Temple's bound by hand for the lowest S level of charges −2, −1, +4 with masses 2, 1, 18

Particles 1, 2 and 3 have charges −2, −1, +4 and masses 2, 1, 18, and move in continuous space. With ħ = 1,
H = p₁²/4 + p₂²/2 + p₃²/36 − 8/r₁ − 4/r₂ + 2/r₁₂,
where r₁ and r₂ are measured from particle 3 and p₃ = −p₁ − p₂.
The S sector has L = 0 and even parity. Its continuum starts at E∞ = −57.6, the 1s energy of the pair (1, 3), whose reduced mass is 1.8. Enclose its lowest level E₁ with a single exponential, relative to the binding energy B = E∞ − E₁.

Bounds are rounded outwards (lower ones down, upper ones up). Gaps and the final percentages come from the printed numbers.

Removing the recoil. Particle 3's kinetic energy and a share of particle 1's attraction form a hydrogenic problem, so p₃²/36 − 0.8/r₁ ≥ −18 × 0.8²/2. That leaves an atom with a fixed centre:
H ≥ H′ = p₁²/4 + p₂²/2 − 7.2/r₁ − 4/r₂ + 2/r₁₂ − 5.76

The next level. Removing the positive term 2/r₁₂ lowers the first levels to −65.6 (1s1s), −59.6 (1s2s), −58.4888… (1s3s) and −58.1 (1s4s). On 1s1s, 1s2s and 1s3s, r₁₂ has the matrix D ≈ [0.3930, −0.1361, −0.05904; −0.1361, 1.505, −0.4615; −0.05904, −0.4615, 3.377], and by Cauchy–Schwarz 1/r₁₂ is at least the operator that is D⁻¹ on them and 0 elsewhere (Bazley's projection). Adding 2D⁻¹ to their energies gives [−60.3027, 0.5296, 0.1650; 0.5296, −58.1600, 0.2060; 0.1650, 0.2060, −57.8655], with eigenvalues −60.432, −58.202 and −57.695. 1s4s and the higher states stay put, so, rounding down, E₂ ≥ −58.21. With no level in between, (H − E₁)(H + 58.21) ≥ 0, which is Temple's E₁ ≥ ⟨H⟩ − σ²/(−58.21 − ⟨H⟩) for a state with ⟨H⟩ < −58.21 and variance σ².

An uncorrelated function. Take φ = exp(−14.4r₁ − 0.6r₂), with θᵢ the angle at particle i:
Hφ/φ = −57.79 − 101/(30r₂) + 2/r₁₂ − 0.48 cos θ₃.
Here ⟨1/r₂⟩ = 0.6, ⟨1/r₁₂⟩ = 46728/78125 and ⟨cos θ₃⟩ = 0, so ⟨H⟩ ≈ −57.79000 − 2.02000 + 1.19624 = −58.61376, which rounds up to −58.6137. Also ⟨1/r₁₂²⟩ ≈ 0.707788, ⟨1/r₂²⟩ = 0.72, ⟨1/(r₂r₁₂)⟩ = 0.677376, ⟨cos² θ₃⟩ = 1/3 and ⟨cos θ₃/r₁₂⟩ = 1728/78125. The covariances of 1/r₂, 1/r₁₂ and cos θ₃ are
[0.360000, 0.318505, 0; 0.318505, 0.350042, 0.0221184; 0, 0.0221184, 0.333333].
Weighted by the coefficients in Hφ/φ, the diagonal gives 4.0804 + 1.4002 + 0.0768 and the cross terms −4.3317, so σ² ≈ 1.2257. Subtracting 1.2257/0.4037 gives −61.65 ≤ E₁ ≤ −58.6137.

A correlated function. Take φ = exp(−14.4r₁ − 0.6r₂ − 0.05r₁₂):
Hφ/φ ≈ −57.79188 − 101/(30r₂) + 2.075/r₁₂ − 0.36 cos θ₁ − 0.03 cos θ₂ − 0.48 cos θ₃.
Here ⟨1/r₂⟩ ≈ 0.649818, ⟨1/r₁₂⟩ ≈ 0.647810, ⟨cos θ₁⟩ ≈ 0.0415146, ⟨cos θ₂⟩ ≈ 0.996350 and ⟨cos θ₃⟩ ≈ 0.00345955, so ⟨H⟩ ≈ −57.79188 − 2.18772 + 1.34421 − 0.01495 − 0.02989 − 0.00166 = −58.68189, which rounds up to −58.6818. The covariances of 1/r₂, 1/r₁₂, cos θ₁, cos θ₂ and cos θ₃ are
[0.421, 0.370, 0.0257, −0.00798, −2.77e-5; 0.370, 0.410, −3.25e-4, −0.00780, 0.0257; 0.0257, −3.25e-4, 0.333, −5.42e-4, −0.331; −0.00798, −0.00780, −5.42e-4, 5.21e-4, −5.54e-4; −2.77e-5, 0.0257, −0.331, −5.54e-4, 0.333].
Weighted by the coefficients in Hφ/φ, the diagonal gives 4.77 + 1.77 + 0.04 + 0.0000005 + 0.08 and the cross terms −5.27, so σ² ≈ 1.39. Subtracting 1.39/0.4718 gives −61.63 ≤ E₁ ≤ −58.6818.

For scale, a separate calculation with 91 Hylleraas terms gives −59.6313 ≤ E₁ ≤ −59.6273, whose upper end gives B ≈ 2.03. These are several choices of exp(−αr₁ − βr₂ + γr₁₂), some tuned on a coarse grid:
choice | α, β, γ | E₁ ≤ | σ² | E₁ ≥ | gap/B
hydrogenic | 14.4, 72/19, 0 | −58.18 | 37.3 | none, as ⟨H⟩ > −58.21 | –
tuned for ⟨H⟩ at γ = 0 | 14.4, 2, 0 | −59.60 | 7.089 | −64.70 | 2.5
tuned for Temple at γ = 0 | 14.4, 0.6, 0 | −58.6137 | 1.2257 | −61.65 | 1.5
tuned for ⟨H⟩ | 14.4, 2, 0 | −59.60 | 7.089 | −64.70 | 2.5
tuned for Temple | 14.4, 0.6, −0.05 | −58.6818 | 1.39 | −61.63 | 1.5
exact cusps | 14.4, 72/19, 4/3 | −58.9668 | 49.1 | −123.9 | 32

One more term, ψ = (1 + t f) exp(−14.4r₁ − 0.6r₂ − 0.05r₁₂), with t chosen for the lower bound:
f | t | E₁ ≤ | σ² | E₁ ≥ | gap/B
r₂ | 0.086 | −58.5843 | 1.125 | −61.59 | 1.5
The table leaves out f = r₁₂, r₁₂², r₁r₂ cos θ₃, (r₁ − r₂)², r₁r₂, r₁, r₂² and (r₁₂ − r₂), each of which removes under 3% of the lower bound's error. For f = r₂, in Lehmann's form, E₁ ≥ −58.21 + ‖(H + 58.21)ψ‖²/⟨ψ|H + 58.21|ψ⟩ ≈ −58.21 − (1.612 + 2.446t + 1.507t²)/(0.4719 + 0.8431t − 0.2435t²), which at t = 0.086 is at least −61.59.

Measured from −59.6273, that function's upper bound is 51% of B higher and its lower bound 97% lower, against 290% without repulsion. Bazley's small matrix itself gives E₁ ≥ −60.44, which is 40% lower, and so beats every Temple bound from these one- and two-term functions.